Cutting a C₂₂H₁₄ hydrocarbon with one pentagon, three hexagons and one heptagon into fragments: lower bounds in the Hubbard model

The molecule is C₂₂H₁₄, with the SMILES C1=CC=C2C3=C4C(=CC3=CC=CC2=C1)C=CC1=CC=CC=C14. Its 22 carbons, numbered in that order, have one π orbital each, and the 26 bonds are 1–2–…–14, 15–16–…–22, 1–14, 4–13, 5–9, 6–22, 7–15 and 17–22. The Hamiltonian is H = −t Σ hᵢⱼ + U Σ nᵢ↑nᵢ↓, where hᵢⱼ = Σσ (c†ᵢσ cⱼσ + h.c.) hops along a bond. Here t = 1 and U = 12, so energies are in units of t.

We bound E₀, the lowest energy of this finite lattice model with 22 π electrons, using interacting pieces of at most seven atoms.

Bounds are rounded outwards (lower ones down, upper ones up). Gaps and percentages come from the printed numbers.

From above, the best determinant found, which breaks spin symmetry with |n↑ − n↓| up to 0.99, gives −3.968 and a matrix-product state of bond dimension 300 gives E₀ ≤ −5.497, with a hopping energy of −10.7. For a lower bound, put xᵢ = nᵢ − 1 and qᵢ = xᵢ²/2. Since Σxᵢ = 0, the on-site terms equal 12Σqᵢ, and any multiple μΣxᵢ can be subtracted. If H is cut into pieces, E₀ is at least the sum of their lowest eigenvalues, each taken over all electron numbers N and spins S (Anderson's bound).

Start with the pentagons, hexagons and heptagons. Each term is shared equally among those of the five pieces that contain it. Here μ = 0. Like pieces share a row.

piece | how many | N, S | energy ≥
−(h₁₂ + h₁,₁₄ + h₂₃ + h₃₄ + h₁₃,₁₄) − (1/2)h₄,₁₃ + 12(q₁ + q₂ + q₃ + q₁₄) + 6(q₄ + q₁₃) | 2 | 6, 0 | −1.472
−(h₄₅ + h₉,₁₀ + h₁₀,₁₁ + h₁₁,₁₂ + h₁₂,₁₃) − (1/2)(h₄,₁₃ + h₅₉) + 6(q₄ + q₅ + q₉ + q₁₃) + 12(q₁₀ + q₁₁ + q₁₂) | 1 | 7, 1/2 | −1.820
−(h₅₆ + h₇₈ + h₈₉) − (1/2)(h₅₉ + h₆₇) + 6(q₅ + q₆ + q₇ + q₉) + 12q₈ | 1 | 5, 1/2 | −1.336
−(1/2)(h₆₇ + h₁₇,₂₂) − (h₆,₂₂ + h₇,₁₅ + h₁₅,₁₆ + h₁₆,₁₇) + 6(q₆ + q₇ + q₁₇ + q₂₂) + 12(q₁₅ + q₁₆) | 1 | 6, 0 | −1.667

So E₀ ≥ −2×1.472 − 1.820 − 1.336 − 1.667 = −7.767. The pieces' ground states disagree: ⟨h₄,₁₃⟩ is 0.19 in {4, 5, 9, 10, 11, 12, 13} but 0.29 in {1, 2, 3, 4, 13, 14} (the trial state has 0.37), and ⟨q₂₂⟩ is 0.026 in {17, 18, 19, 20, 21, 22} but 0.046 in {6, 7, 15, 16, 17, 22} (the trial state has 0.024). Moving a little of a term to the piece where it contributes the higher energy raises the sum.

The next table tunes the shares, then adds a free-electron piece that spans the whole graph (its minimum is −Σ|one-electron levels|), and then lets overlapping pieces trade terms Sᵢ·Sⱼ, xᵢxⱼ and longer hops that cancel in the sum. Each entry has its own tuned μ.

pieces | how many | atoms in each | equal | tuned | free piece | trades | gap/hopping energy | seconds
bonds | 26 | 2 | −18.27 | −18.03 | −17.62 | −17.62 | 113% | 5.0
stars (an atom and its neighbours) | 22 | 3–4 | −9.76 | −7.08 | −7.08 | −7.01 | 14% | 12
connected triples | 38 | 3 | −10.90 | −8.60 | −8.60 | −8.57 | 29% | 19
pentagons, hexagons and heptagons | 5 | 5–7 | −7.77 | −7.68 | −7.68 | −7.68 | 20% | 39
connected sets of four | 65 | 4 | −10.42 | −6.76 | −6.76 | −6.47 | 9.1% | 450
bonds with all their neighbours | 26 | 4–6 | −9.09 | −6.40 | −6.40 | −6.13 | 5.9% | 170

For the bonds with all their neighbours, the three steps remove 75%, 0% and 8% of the equal shares' gap. The stars end above the pentagons, hexagons and heptagons, although the latter have up to seven atoms.

Here is a whole certificate on the pentagons, hexagons and heptagons, with the shares from the column “tuned” rounded. Here μ = 0. A piece's slack is its mean in the trial state less its bound.

piece | copies | N, S | energy ≥ | slack
−(h₁₂ + h₁,₁₄ + h₂₃ + h₃₄ + h₁₃,₁₄) − 0.3h₄,₁₃ + 12(q₁ + q₂ + q₃ + q₁₄) + 2.4q₄ + 6.1q₁₃ | 1 | 6, 0 | −1.526 | 0.304
−(h₄₅ + h₉,₁₀ + h₁₀,₁₁ + h₁₁,₁₂ + h₁₂,₁₃) − 0.7h₄,₁₃ − 0.5h₅₉ + 9.6q₄ + 4.9q₅ + 6.4q₉ + 12(q₁₀ + q₁₁ + q₁₂) + 5.9q₁₃ | 1 | 7, 1/2 | −1.757 | 0.516
−(h₅₆ + h₇₈ + h₈₉) − 0.5h₅₉ − 0.6h₆₇ + 7.1q₅ + 7.2q₆ + 5.3q₇ + 12q₈ + 5.6q₉ | 1 | 5, 1/2 | −1.289 | 0.463
−0.4h₆₇ − (h₆,₂₂ + h₇,₁₅ + h₁₅,₁₆ + h₁₆,₁₇) − 0.6h₁₇,₂₂ + 4.8q₆ + 6.7q₇ + 12(q₁₅ + q₁₆) + 6.2q₁₇ + 9.6q₂₂ | 1 | 6, 0 | −1.551 | 0.641
−(h₁₇,₁₈ + h₁₈,₁₉ + h₁₉,₂₀ + h₂₀,₂₁ + h₂₁,₂₂) − 0.4h₁₇,₂₂ + 5.8q₁₇ + 12(q₁₈ + q₁₉ + q₂₀ + q₂₁) + 2.4q₂₂ | 1 | 6, 0 | −1.558 | 0.260

So E₀ ≥ −1.526 − 1.757 − 1.289 − 1.551 − 1.558 = −7.681. The slacks add up to 2.184, which is this certificate's gap, and 29% of that lies in the piece on {6, 7, 15, 16, 17, 22}. The best entry in the table of all the cuts gives −6.13 ≤ E₀ ≤ −5.497.